Random pinning in a harmonic two-sublattice square lattice: the zero-point energy

Atoms of mass 1 (A) and 2 (B) on the infinite two-sublattice square lattice (A and B sites alternate as on a chessboard) have one displacement x each. An A site (1/2 of all) has 4 neighbours, and a B site has 4 neighbours. A bond costs ½K(x_i − x_j)², with K = 1, and each site has a tether ½x². Independently, with probability 1/2, each tether has its stiffness multiplied by 16.
Bound the quantum ground-state energy per atom, e, with ħ = 1.

Bounds and ranges, including those in percent, are rounded outwards (lower ends down, upper ends up). Gaps and other percentages come from the printed bounds.

Let ξ = 1 or 16 be the factor on a tether's stiffness, so that ξ_k = ⟨ξᵏ⟩ = 17/2, 257/2, 4097/2, 65537/2. With D the force-constant matrix in mass-weighted coordinates, e = ½ tr √D per atom. This is 0.932976 to 0.932977 if every ξ = 1, and 1.906271 to 1.906272 if every ξ = 16. It is jointly concave in the ξ's and, as a trace norm, jointly convex in their square roots. By Jensen's inequality, the uniform crystal with ξ = 17/2 gives e ≤ 1.505, and that with ξ = 25/4 = ⟨√ξ⟩² gives e ≥ 1.359. Raising one ξ lowers D^(−1/2), and with it the slope of e in any other, so e is also concave in the probability. Two pure domains thus give e ≥ 1/2 × 0.932976 + 1/2 × 1.906271 ≥ 1.419.

At most μ₀ = 1 mode per atom can have ω > 0. The moments μ_k = tr Dᵏ per atom are sums over closed walks on the atoms. Staying has the weight (4 + ξ)/m on A and (4 + ξ)/m on B, and stepping along a bond −K/m. Using one tether j times brings a factor ξ_j:
μ₁ = 3 + ¾ξ₁ = 75/8
μ₂ = 12 + 5ξ₁ + (5/8)ξ₂ = 2157/16
μ₃ = 54 + (63/2)ξ₁ + (27/4)ξ₂ + (9/16)ξ₃ = 74925/32
μ₄ = 257 + 192ξ₁ + 56ξ₂ + 2ξ₁² + (17/2)ξ₃ + (17/32)ξ₄ = 2819201/64

Now 2e sums ω over the modes, and μ_k sums ω²ᵏ. By Hölder's inequality, e ≤ ½√(μ₀μ₁) ≤ 1.5310 and e ≥ ½√(μ₁³/μ₂) ≥ 1.2361. Polynomials that are nonnegative for ω ≥ 0 and have no odd power beyond ω, summed over the modes, do better:
(ω − 2)²(ω − 4)²(ω² + 12ω + 44) = ω⁶ − 48ω⁴ + 1200ω² − 3456ω + 2816 ≥ 0, so 6912e ≤ 2816μ₀ + 1200μ₁ − 48μ₂ + μ₃, or e ≤ 1.4376.
ω(ω − 3)²(ω − 4)²(61ω³ + 854ω² + 4309ω + 8232) = 61ω⁸ − 3194ω⁶ + 64621ω⁴ − 762480ω² + 1185408ω ≥ 0, so 2370816e ≥ 762480μ₁ − 64621μ₂ + 3194μ₃ − 61μ₄, or e ≥ 1.3615.

Such polynomials with n double roots need the moments up to μ_2n, and the best roots are Gauss nodes. The moments are exact, from an expansion in the fluctuations of ξ with the listed number of terms.
n | μ_2n/μ_(2n−1) | terms | e ≥ | e ≤ | gap/upper bound | seconds from n − 1 to n
2 | 18.8 | 44 | 1.381 | 1.435 | 3.8% | 0.002
3 | 19.8 | 140 | 1.4150 | 1.4239 | 0.63% | 0.002
4 | 20.1 | 420 | 1.42108 | 1.42272 | 0.12% | 0.005
5 | 20.1 | 1220 | 1.42230 | 1.42267 | 0.026% | 0.007
6 | 20.2 | 3464 | 1.422501 | 1.422629 | 0.0090% | 0.02
8 | 20.2 | 26740 | 1.422608 | 1.422621 | 0.00091% | 0.2
9 | 20.2 | 73252 | 1.422617 | 1.422621 | 0.00028% | 0.3
In all, 1.422617 ≤ e ≤ 1.422621.

The random mixture lies 0.210% to 0.212% above two pure domains. At other probabilities, with n = 12:
probability | μ₁ | μ₂ | e ≥ | e ≤ | excess over domains
0.1 | 4.875 | 41.0625 | 1.031485 | 1.031487 | 0.114% to 0.115%
0.25 | 6.5625 | 76.21875 | 1.178669 | 1.178670 | 0.201% to 0.202%
0.75 | 12.1875 | 193.40625 | 1.665095 | 1.665096 | 0.129% to 0.130%
0.9 | 13.875 | 228.5625 | 1.809948 | 1.809949 | 0.055% to 0.056%